Kerr modes with pair creation on two triangles that share a side

The a are boson annihilation operators, with no limit on the numbers n = a†a. Enclose the lowest eigenvalue E₀ of
  (a) H = a₁†²a₁² + a₂†²a₂² + a₃†²a₃² + a₄†²a₄² − (2a₁a₂ + 2a₁a₃ + 6a₁² + 2a₂a₃ + 2a₂a₄ + 6a₂² + 2a₃a₄ + 6a₃² + 6a₄² + h.c.)
  (b) H = 6a₁†a₁ − 8a₂†a₂ + 6a₄†a₄ + a₁†²a₁² + a₂†²a₂² + 3a₃†²a₃² + a₄†²a₄² − (3a₁a₂ + 3a₁a₃ + 12a₁² + 6a₂a₃ + 3a₂a₄ + 2a₂² + 3a₃a₄ + 2a₃² + 12a₄² + h.c.)
  (c) H = 2a₁†a₁ + 2a₂†a₂ − 2a₃†a₃ − 8a₄†a₄ + 3a₁†²a₁² + 2a₂†²a₂² + 2a₃†²a₃² + a₄†²a₄² − (3a₁a₂ + 3a₁a₃ + 12a₁² + 3a₂a₃ + 6a₂a₄ + 12a₂² + 6a₃a₄ + h.c.)
  (d) H = −2a₁†a₁ + a₂†a₂ − 8a₃†a₃ − 2a₄†a₄ + 3a₁†²a₁² + 2a₂†²a₂² + 3a₃†²a₃² + 3a₄†²a₄² − (3a₁a₂ + 4a₁a₃ + 4a₂a₃ + 4a₂a₄ + 6a₂² + 6a₃a₄ + 6a₃² + 4a₄² + h.c.)

Bounds are rounded outwards (lower ones down, upper ones up). Percentages come from the rounded numbers as printed.

(a) With |A|² = A†A, put each term that changes the n's into a square:
  2|a₁ − a₂†|² = 2 + 2a₁†a₁ + 2a₂†a₂ − (2a₁a₂ + h.c.)
  2|a₁ − a₃†|² = 2 + 2a₁†a₁ + 2a₃†a₃ − (2a₁a₃ + h.c.)
  2|a₂ − a₃†|² = 2 + 2a₂†a₂ + 2a₃†a₃ − (2a₂a₃ + h.c.)
  2|a₂ − a₄†|² = 2 + 2a₂†a₂ + 2a₄†a₄ − (2a₂a₄ + h.c.)
  2|a₃ − a₄†|² = 2 + 2a₃†a₃ + 2a₄†a₄ − (2a₃a₄ + h.c.)
  (3/4)|−8 + a₁²|² = 48 + (3/4)a₁†²a₁² − (6a₁² + h.c.)
  (2/3)|−9 + a₂²|² = 54 + (2/3)a₂†²a₂² − (6a₂² + h.c.)
  (2/3)|−9 + a₃²|² = 54 + (2/3)a₃†²a₃² − (6a₃² + h.c.)
  (3/4)|−8 + a₄²|² = 48 + (3/4)a₄†²a₄² − (6a₄² + h.c.)
Since a†²a² = n(n − 1), what is left is −214 and a function of each whole number n:
  (1/4)n₁(n₁ − 1) − 4n₁ ≥ −18, at n₁ = 8
  (1/3)n₂(n₂ − 1) − 6n₂ ≥ −30, at n₂ = 9
  (1/3)n₃(n₃ − 1) − 6n₃ ≥ −30, at n₃ = 9
  (1/4)n₄(n₄ − 1) − 4n₄ ≥ −18, at n₄ = 8
The squares are nonnegative, so adding all this gives E₀ ≥ −310.

For an upper bound, take coherent states with α = (3, 3, 3, 3), which replace each a and a† by its α. Then ⟨H⟩ = 81 + 81 + 81 + 81 − 4·9 − 4·9 − 12·9 − 4·9 − 4·9 − 12·9 − 4·9 − 12·9 − 12·9 = −288.

Hence −310 ≤ E₀ ≤ −288, a gap of 7.6% of the trial energy's depth below the vacuum (at 0).

(b) Take
  (1/4)|4a₁ − 3a₂†|² = 9/4 + 4a₁†a₁ + (9/4)a₂†a₂ − (3a₁a₂ + h.c.)
  (1/2)|2a₁ − 3a₃†|² = 9/2 + 2a₁†a₁ + (9/2)a₃†a₃ − (3a₁a₃ + h.c.)
  |2a₂ − 3a₃†|² = 9 + 4a₂†a₂ + 9a₃†a₃ − (6a₂a₃ + h.c.)
  (1/4)|3a₂ − 4a₄†|² = 4 + (9/4)a₂†a₂ + 4a₄†a₄ − (3a₂a₄ + h.c.)
  (1/2)|3a₃ − 2a₄†|² = 2 + (9/2)a₃†a₃ + 2a₄†a₄ − (3a₃a₄ + h.c.)
  |−12 + a₁²|² = 144 + a₁†²a₁² − (12a₁² + h.c.)
  (1/5)|−10 + a₂²|² = 20 + (1/5)a₂†²a₂² − (2a₂² + h.c.)
  (2/3)|−3 + a₃²|² = 6 + (2/3)a₃†²a₃² − (2a₃² + h.c.)
  |−12 + a₄²|² = 144 + a₄†²a₄² − (12a₄² + h.c.)
What is left is −1343/4 and
  nothing on site 1
  (4/5)n₂(n₂ − 1) − (33/2)n₂ ≥ −187/2, at n₂ = 11
  (7/3)n₃(n₃ − 1) − 18n₃ ≥ −44, at n₃ = 4
  nothing on site 4
So E₀ ≥ −1893/4 = −473.25.

For an upper bound, take coherent states with α = (3.5, 3.5, 2, 3.5). Then ⟨H⟩ = 6·12.25 − 8·12.25 + 6·12.25 + 150.0625 + 150.0625 + 3·16 + 150.0625 − 6·12.25 − 6·7 − 24·12.25 − 12·7 − 6·12.25 − 4·12.25 − 6·7 − 4·4 − 24·12.25 = −420.8125.

Hence −473.25 ≤ E₀ ≤ −420.8125, a gap of 12% of the trial energy's depth below the vacuum (at 0).

(c) Take
  (1/2)|3a₁ − 2a₂†|² = 2 + (9/2)a₁†a₁ + 2a₂†a₂ − (3a₁a₂ + h.c.)
  3|a₁ − a₃†|² = 3 + 3a₁†a₁ + 3a₃†a₃ − (3a₁a₃ + h.c.)
  (1/4)|3a₂ − 4a₃†|² = 4 + (9/4)a₂†a₂ + 4a₃†a₃ − (3a₂a₃ + h.c.)
  6|a₂ − a₄†|² = 6 + 6a₂†a₂ + 6a₄†a₄ − (6a₂a₄ + h.c.)
  |3a₃ − 2a₄†|² = 4 + 9a₃†a₃ + 4a₄†a₄ − (6a₃a₄ + h.c.)
  (12/5)|−5 + a₁²|² = 60 + (12/5)a₁†²a₁² − (12a₁² + h.c.)
  (3/2)|−8 + a₂²|² = 96 + (3/2)a₂†²a₂² − (12a₂² + h.c.)
What is left is −175 and
  (3/5)n₁(n₁ − 1) − (11/2)n₁ ≥ −31/2, at n₁ = 5
  (1/2)n₂(n₂ − 1) − (33/4)n₂ ≥ −153/4, at n₂ = 9
  2n₃(n₃ − 1) − 18n₃ ≥ −50, at n₃ = 5
  n₄(n₄ − 1) − 18n₄ ≥ −90, at n₄ = 9
So E₀ ≥ −1475/4 = −368.75.

For an upper bound, take coherent states with α = (2, 3, 2, 3). Then ⟨H⟩ = 2·4 + 2·9 − 2·4 − 8·9 + 3·16 + 2·81 + 2·16 + 81 − 6·6 − 6·4 − 24·4 − 6·6 − 12·9 − 24·9 − 12·6 = −319.

Hence −368.75 ≤ E₀ ≤ −319, a gap of 16% of the trial energy's depth below the vacuum (at 0).

(d) Take
  (1/2)|3a₁ − 2a₂†|² = 2 + (9/2)a₁†a₁ + 2a₂†a₂ − (3a₁a₂ + h.c.)
  (2/3)|3a₁ − 2a₃†|² = 8/3 + 6a₁†a₁ + (8/3)a₃†a₃ − (4a₁a₃ + h.c.)
  4|a₂ − a₃†|² = 4 + 4a₂†a₂ + 4a₃†a₃ − (4a₂a₃ + h.c.)
  4|a₂ − a₄†|² = 4 + 4a₂†a₂ + 4a₄†a₄ − (4a₂a₄ + h.c.)
  6|a₃ − a₄†|² = 6 + 6a₃†a₃ + 6a₄†a₄ − (6a₃a₄ + h.c.)
  (6/5)|−5 + a₂²|² = 30 + (6/5)a₂†²a₂² − (6a₂² + h.c.)
  (6/5)|−5 + a₃²|² = 30 + (6/5)a₃†²a₃² − (6a₃² + h.c.)
  (4/3)|−3 + a₄²|² = 12 + (4/3)a₄†²a₄² − (4a₄² + h.c.)
What is left is −272/3 and
  3n₁(n₁ − 1) − (25/2)n₁ ≥ −39/2, at n₁ = 3
  (4/5)n₂(n₂ − 1) − 9n₂ ≥ −30, at n₂ = 6
  (9/5)n₃(n₃ − 1) − (62/3)n₃ ≥ −70, at n₃ = 6
  (5/3)n₄(n₄ − 1) − 12n₄ ≥ −28, at n₄ = 4
So E₀ ≥ −1429/6 ≥ −238.1667.

For an upper bound, take coherent states with α = (1.4, 2.2, 2.2, 2). Then ⟨H⟩ = −2·1.96 + 4.84 − 8·4.84 − 2·4 + 3·3.8416 + 2·23.4256 + 3·23.4256 + 3·16 − 6·3.08 − 8·3.08 − 8·4.84 − 8·4.4 − 12·4.84 − 12·4.4 − 12·4.84 − 8·4 = −187.1472.

Hence −238.1667 ≤ E₀ ≤ −187.1472, a gap of 27% of the trial energy's depth below the vacuum (at 0).